Young-diagram inequalities for the SU(4) ladder with unequal legs

For each n ∈ ℤ, the sites aₙ and bₙ have four states (colours), P swaps two sites, and

H = Σₙ [4 P(aₙ, aₙ₊₁) + 3 P(bₙ, bₙ₊₁) + 2 P(aₙ, bₙ)].

Bound the ground-state energy per cell, e, in exact rationals.

Bounds are rounded outwards (lower ones down, upper ones up), but values after ≈ are rounded to the nearest. The gap and percentages come from the printed bounds.

Averaged over n, let x = ⟨P(aₙ, aₙ₊₁)⟩, y = ⟨P(bₙ, bₙ₊₁)⟩ and z = ⟨P(aₙ, bₙ)⟩, so that e = 4x + 3y + 2z. A block here is two groups of sites, with one coupling inside each and one between them. The sum P(A) of all swaps in a group equals Σ(column − row) over the boxes of its Young diagram, which has at most four rows and is written by row lengths. The swaps across are P(A; B) = P(A ∪ B) − P(A) − P(B), and α⊗β → γ gives the diagrams of A, B and A ∪ B. A block's lowest level, averaged over its images under the lattice's symmetries, is a linear inequality on the means, and a linear program combines these.

Single bonds give x ≥ −1, y ≥ −1 and z ≥ −1, so e ≥ −4 − 3 − 2 = −9. Such blocks of three, four, five or six gain nothing in x, y and z alone.

Bring in the uncoupled p = ⟨P(aₙ, bₙ₊₁) + P(bₙ, aₙ₊₁)⟩/2, which must cancel in the end:
- P(a₁, b₁, a₃, b₃; a₂, b₂) is least for [211]⊗[2] → [2211], at −5 + 2 − 1 = −4, tied with [22]⊗[11] → [2211], [22]⊗[2] → [222] and [31]⊗[11] → [3111], so x + y + 2p ≥ −2.
- 2P(b₁, a₂; a₁) − P(b₁, a₂) is least for [11]⊗[1] → [111], at 2(−3 + 1) − (−1) = −3, tied with [2]⊗[1] → [21], so 2x + 2z − p ≥ −3.
Then e = (3/2)x + (1/2)(x + y + 2p) + (2x + 2z − p) + (5/2)y ≥ −3/2 − 1 − 3 − 5/2 = −8. An optimal point is x = −1, y = −1, z = −1/2, p = 0.

Bring in the uncoupled q = ⟨P(aₙ, aₙ₊₂)⟩ and r = ⟨P(bₙ, bₙ₊₂)⟩, which must cancel in the end:
- P(b₁, a₂, b₂, a₃; a₁, b₃) is least for [211]⊗[2] → [2211], at −5 + 2 − 1 = −4, tied with [22]⊗[11] → [2211], [22]⊗[2] → [222] and [31]⊗[11] → [3111], so x + y + 2z + 2p + q + r ≥ −4.
- 3P(a₁, b₂, a₃; a₂) − P(a₁, b₂, a₃) is least for [111]⊗[1] → [1111], at 3(−6 + 3) − (−3) = −6, tied with [21]⊗[1] → [211] and [3]⊗[1] → [31], so 6x + 3z − 2p − q ≥ −6.
- P(a₁, b₂, a₃, a₄; a₂) is least for [211]⊗[1] → [2111], at −5 + 2 = −3, so 2x + z + q ≥ −3.
- 2P(a₁, a₃; a₂) − P(a₁, a₃) is least for [11]⊗[1] → [111], at 2(−3 + 1) − (−1) = −3, tied with [2]⊗[1] → [21], so 4x − q ≥ −3.
- P(b₁, a₂, b₃, b₄; b₂) is least for [211]⊗[1] → [2111], at −5 + 2 = −3, so 2y + z + r ≥ −3.
- 2P(b₁, b₃; b₂) − P(b₁, b₃) is least for [11]⊗[1] → [111], at 2(−3 + 1) − (−1) = −3, tied with [2]⊗[1] → [21], so 4y − r ≥ −3.
Then e = (5/18)(x + y + 2z + 2p + q + r) + (5/18)(6x + 3z − 2p − q) + (37/108)(2x + z + q) + (37/108)(4x − q) + (29/108)(2y + z + r) + (59/108)(4y − r) ≥ −10/9 − 5/3 − 37/36 − 37/36 − 29/36 − 59/36 = −131/18 ≈ −7.2778. An optimal point is x = −17/18, y = −17/18, z = −1/3, p = 1/18, q = −7/9, r = −7/9.

All two-group blocks of up to six among seven consecutive sites (ordered a₁, b₁, a₂, …), with 10 unknowns, give e ≥ −527/73 ≈ −7.2192 from 9 inequalities, a separate certificate that is not printed. The uncoupled p, q and r were picked with hindsight, by trying subsets of the means in this program's certificate.

From above, take products of antisymmetrized blocks. A swap is −1 inside one, and between blocks its mean is the chance of equal colours. Periods of 1, 2, 3 and 4 cells were searched.
- Single sites, repeated every two cells: give colour 1 to a₁, b₂ and colour 2 to b₁, a₂. Then x = 0, y = 0 and z = 0, so e ≤ 0.
- Pairs, repeated every four cells: antisymmetrize a₁a₂ in colours {1, 2}, b₁b₂ in colours {3, 4}, a₃a₄ in colours {3, 4} and b₃b₄ in colours {1, 2}. Then x = (−2×1 + 2×0)/4 = −1/2, y = (−2×1 + 2×0)/4 = −1/2 and z = 0, so e ≤ −7/2 = −3.5.
- Up to four sites, repeated every two cells: antisymmetrize a₁b₁a₂b₂ in a singlet. Then x = (−1 + 1/4)/2 = −3/8, y = (−1 + 1/4)/2 = −3/8 and z = −1, so e ≤ −37/8 = −4.625.

Numerically, weighted clusters of 8 sites certify e ≥ −6.841 (3 s), and a matrix-product state of bond dimension 32 certifies e ≤ −5.716 (5 s). The gap between the rational bounds −527/73 (from all two-group blocks) and −37/8 is 2.594, about 33% of the best upper bound's depth below the infinite-temperature energy of 2.25.

The matrix-product state has x = −0.656, y = −0.643, z = −0.582, p = −0.037, q = −0.026 and r = −0.029 (uncertified).